Is there a bond in the 4fφ state of OH⁸⁺?

An electron in ℝ³ has H = −½Δ − 8/r_A − 1/r_B in atomic units, with A and B fixed R apart. In ξ = (r_A+r_B)/R and η = (r_B−r_A)/R, the level that becomes 4f in the united atom, 4fφ, has axial angular momentum m = 3, no node in ξ and no node in η. With its energy E(R), does W = E + 8/R have a well, or dip under its limit at infinite R?

Bounds are rounded outwards (lower ones down, upper ones up), with R²E rounded down, distances after "good to" up and chords' coefficients to the nearest. The percentage and the limit on t come from the printed numbers, and are rounded down.

At large R, 4fφ becomes A's n = 4 parabolic state with n₁ = 0, n₂ = 0, at −2. There W ≈ −2 + 7/R + 15/(8R³) (uncertified), which repels at long range through the charges 1 and 7 of the fragments.

With E = −2p²/R², 2r_Ar_B(H−E) is the sum of X = −∂(ξ²−1)∂ + 9/(ξ²−1) + p²(ξ²−1) − 9Rξ on ξ > 1 and Y = −∂(1−η²)∂ + 9/(1−η²) + p²(1−η²) − 7Rη on |η| < 1. X's lowest eigenvalue α and Y's lowest β grow with p and cancel at the level, so 4fφ lies above a trial energy exactly when α + β > 0 there. On Laguerre and Legendre series, X and Y are diagonal plus a sum of squares. Dropping the squares beyond a cut gives exact floors under α and β, and zeroing the coefficients beyond it gives ceilings. At R = 33.2, cuts at N Laguerre and L Legendre terms give:
N | L | W ≥ | W ≤ | above −2?
2 | 12 | −3.514 | −1.633 | undecided
2 | 14 | −2.659 | −1.726 | undecided
2 | 16 | −2.032 | −1.769 | undecided
2 | 18 | −1.825 | −1.784 | yes
2 | 20 | −1.794 | −1.788 | yes
2 | 23 | −1.790 | −1.789 | yes

By the virial theorem the product RE falls as R grows, with slope −⟨−½Δ⟩. So a floor under E at R keeps W ≥ −2 inwards as far as (RE + 8)/(−2). From R = 40:
E(40) ≥ −2.03, so RW ≥ 40×(−2.03) + 8 = −73.2, good to 36.6.
E(36.6) ≥ −2.03, so RW ≥ 36.6×(−2.03) + 8 = −66.298, good to 33.2.
E(33.2) ≥ −2.04, so RW ≥ 33.2×(−2.04) + 8 = −59.728, good to 29.9.
E(29.9) ≥ −2.04, so RW ≥ 29.9×(−2.04) + 8 = −52.996, good to 26.5.
E(26.5) ≥ −2.04, so RW ≥ 26.5×(−2.04) + 8 = −46.06, good to 23.1.
E(23.1) ≥ −2.05, so RW ≥ 23.1×(−2.05) + 8 = −39.355, good to 19.7.
E(19.7) ≥ −2.06, so RW ≥ 19.7×(−2.06) + 8 = −32.582, good to 16.3.
E(16.3) ≥ −2.07, so RW ≥ 16.3×(−2.07) + 8 = −25.741, good to 12.9.
E(12.9) ≥ −2.08, so RW ≥ 12.9×(−2.08) + 8 = −18.832, good to 9.5.
E(9.5) ≥ −2.11, so RW ≥ 9.5×(−2.11) + 8 = −12.045, good to 6.1.
E(6.1) ≥ −2.16, so RW ≥ 6.1×(−2.16) + 8 = −5.176, good to 2.6.
E(2.6) ≥ −2.32, so RW ≥ 2.6×(−2.32) + 8 = 1.968, which isn't negative.
These 12 steps (80 ms) prove W ≥ −2 for all R ≤ 40. They exclude neither a well above −2 nor one beyond 40. The 7/R alone would allow steps of 7/2 ≈ 3.5; the first is 3.4, and the shortest but the last 3.3.

As the lowest level of its symmetry, 4fφ also has a concave R²E, since in lengths scaled by R it is the minimum of expectation values that are linear in R. So its chords are floors, and 5 of them (with coefficients shown rounded) do the same work:
0 to 2: R²E from 0 to −9.46, so W ≥ 3.27/R ≥ 1.6350
2 to 5: R²E from −9.46 to −54.68, so W ≥ 20.6867/R² − 7.07333/R ≥ −0.5872
5 to 10: R²E from −54.68 to −209.83, so W ≥ 100.47/R² − 23.03/R ≥ −1.3198
10 to 20: R²E from −209.83 to −819.91, so W ≥ 400.25/R² − 53.008/R ≥ −1.7551
20 to 40: R²E from −819.91 to −3239.96, so W ≥ 1600.14/R² − 113.003/R ≥ −1.9951

At R = 33.2, E ≤ −2.0300 lies at least 0.03 under −2, which is at least 12.4% of the repulsion 8/33.2. Multiplying both charges by t and dividing R by t multiplies E by t² and the repulsion by t³, so 4fφ would dip under its limit for t < 0.124.